Error bounds on the dipole moment μ_z of the methaniminium ion

The methaniminium ion, H₂CNH₂⁺, has the twofold axis z pointing from C to N, and its two ends twisted by τ from the planar (yz) form. It has C–H = 1.10 Å, C–N = 1.28 Å, N–H′ = 1.03 Å, ∠HCN = 120°, ∠H′NC = 122° and τ = 0°. Ĥ is the Coulomb Hamiltonian of 8 electrons (8 more are frozen) in 9 orbitals: 1b₂² 5a₁² 2b₂² 1b₁² of Hartree–Fock (RHF) in cc-pVDZ, and the lowest 5 of the 6 virtual combinations closest to the STO-3G space. Its rounded integrals define a finite-basis problem, not the continuum one. Energies are in mEh, with totals counted from E(RHF) = −94.394 Eh. The Fock levels are 1b₂ −1022 (48% on N), 5a₁ −963 (41% on C), 2b₂ −832, 1b₁ −777 (72% on N), 2b₁ −57 (72% on C), 3b₂ 239 (40% on H′), 6a₁ 246 (61% on H′), 7a₁ 310 (57% on H) and 4b₂ 506. Percentages are uncertified weights of orbitals on sets of like atoms and, below, of vectors in excitations i → a of the RHF determinant (only the largest are listed).

ψ is the lowest of 1408 ¹A₁ states (in C₂v), and A is the dipole moment μ_z, Σqz over all charges q, about the centre of nuclear charge (in D). Operators are projected on these states. Enclose ⟨A⟩ in ψ from the means E, a and standard deviations σ, Δ of Ĥ, A in trial states φ: configuration interaction truncated by excitation rank. A sharp floor under the second level may be used. Bounds are rounded outwards. Widths are taken from the printed bounds; other table entries, intermediate steps and diagnostics use unrounded values.

As an exception, ratios quoted in the text come from the printed numbers. Bounds on sin θ and the margin after ± are rounded up, and the worst-case cos θ down.

The one-electron matrix of A has the rounded eigenvalues −5.83, −5.14, −2.88, −2.77, 1.67, 3.05, 3.23, 5.7, 6.22, and the frozen electrons add −1.89. Filling the unrounded ones from either end with 4 pairs gives A₋ = −35.2 ≤ A ≤ A₊ = 34.6. Shell by shell, RHF gives −1.890 (frozen electrons) − 2×1.676 (1b₂) + 2×1.667 (5a₁) + 2×2.276 (2b₂) − 2×1.281 (1b₁) ≈ 0.08. The determinant's Δ² = 2×2.68² (1b₁ → 2b₁) + 2×2.22² (2b₂ → 3b₂) + 2×1.15² (5a₁ → 6a₁) + 2×0.936² (5a₁ → 7a₁) + 2×0.654² (1b₂ → 4b₂) + 2×0.614² (1b₂ → 3b₂) + … ≈ 5.54², and its σ² = 312² is 18% 1b₁² → 2b₁², 13% 1b₂ 2b₂ → 3b₂ 4b₂ and 10% 1b₂ 1b₁ → 2b₁ 4b₂. The second ¹A₁ level (85% 1b₁ → 2b₁), rounded down, is β = 380. A verified Cholesky factorization of Ĥ − β plus a rank-one term proves that only ψ lies below it (this step needs the whole matrix, and is not timed below).

Write ψ = φ cos θ + χ sin θ, with χ ⊥ φ. Any admixture of levels above β adds to the spread of φ's energy, so (Temple, Eckart) tan θ ≤ σ/(β − E), which for CISD is 79.25/(380 + 61.4): at worst, sin θ = 0.1768 and cos θ = 0.9842. If B ⪰ 0 has mean b in φ, Cauchy–Schwarz gives ⟨B⟩ ≥ ⟨ψ|B|φ⟩²/b ≥ (b cos θ − Δ sin θ)²/b for a positive bracket (Weinhold). Here a = 0.55 and Δ = 5.273. For B = A + 35.2 the bracket is 35.75×0.9842 − 5.273×0.1768 = 34.25, so ⟨A⟩ ≥ −35.2 + 34.25²/35.75 ≈ −2.4. For B = 34.6 − A the bracket is 34.05×0.9842 − 5.273×0.1768 = 32.58, so ⟨A⟩ ≤ 34.6 − 32.58²/34.05 ≈ 3.5. Without Δ, the bound a ± (A₊ − A₋) sin θ = 0.55 ± 12.4 is 4.2 times as wide.

The same steps for each trial state, with the milliseconds taken to find it, give:
φ | dimension | ms | E | σ | a | Δ | sin θ ≤ | lower | upper
RHF | 1 | <0.1 | 0.0 | 312 | 0.08 | 5.54 | 0.635 | −19.2 | 19.1
CISD | 73 | 0.6 | −61.4 | 79.2 | 0.55 | 5.27 | 0.177 | −2.4 | 3.5
CISDT | 289 | 5 | −61.9 | 72.1 | 0.57 | 5.28 | 0.161 | −2.1 | 3.2
CISDTQ | 737 | 56 | −63.7 | 10.7 | 0.60 | 5.26 | 0.0242 | 0.32 | 0.88
CISDTQ5 | 1144 | 190 | −63.7 | 8.10 | 0.60 | 5.26 | 0.0183 | 0.39 | 0.81
CISDTQ56 | 1357 | 320 | −63.7 | 0.674 | 0.599 | 5.26 | 0.00152 | 0.582 | 0.615

The RHF value, 0.0816, is first excluded by CISDTQ, and CISDTQ56 proves that correlation in this space raises ⟨A⟩ by 0.500 to 0.534 D. ⟨A⟩ is positive, as CISDTQ is the first to prove. The width at CISDTQ56 is 6.4% of 0.517, the distance from RHF's 0.082 to the uncertified true 0.599.

Diagonalization (uncertified) gives E₀ = −63.68 and ⟨A⟩ = 0.5988, and locates the slack. For some of the trial states, the table compares the bound on sin θ that an exact E₀ would allow with the true value, and then shows what the error χ is made of and how much it changes ⟨A⟩:
φ | E − E₀ | Eckart's √((E − E₀)/(β − E₀)) | true sin θ | χ | cosine of χ and (A − a)φ | linear term, sin 2θ ⟨χ, Aφ⟩ | ⟨A⟩ − a
CISD | 2.3 | 0.072 | 0.031 | 64% quadruples | 0.14 | 0.047 | 0.049
CISDT | 1.8 | 0.064 | 0.026 | 90% quadruples | 0.096 | 0.027 | 0.029
CISDTQ | 0.026 | 0.0078 | 0.0025 | 49% 5-fold excitations | 0.023 | 0.00062 | 0.00064
CISDTQ5 | 0.014 | 0.0057 | 0.0018 | 98% 6-fold excitations | 0.015 | 0.00029 | 0.00030
CISDTQ56 | 7.4×10⁻⁵ | 0.00041 | 0.00011 | 67% 7-fold excitations | 0.0012 | 1.4×10⁻⁶ | 1.5×10⁻⁶

At CISDT, the bound on sin θ is 6.2 times the truth: it allows for an error only 444 above E₀, while the root-mean-square excitation is 2740. For CISDT, (A − a)φ is 95% singles and χ mainly quadruples, and taking the two as parallel overstates the linear term 10-fold.

With CISDTQ56's sin θ ≤ 0.00152, other observables are bounded too:
observable | range | RHF | a | Δ | lower | upper
inverse-distance sum at N, Σ1/r over the active electrons, with r measured from the N nucleus (in a₀⁻¹) | [2.57, 6.92] | 4.883 | 4.8339 | 0.581 | 4.8321 | 4.8357
kinetic energy, ½Σp² over the 8 active electrons (in Eh) | [8.3, 21.4] | 10.673 | 10.691 | 1.65 | 10.686 | 10.697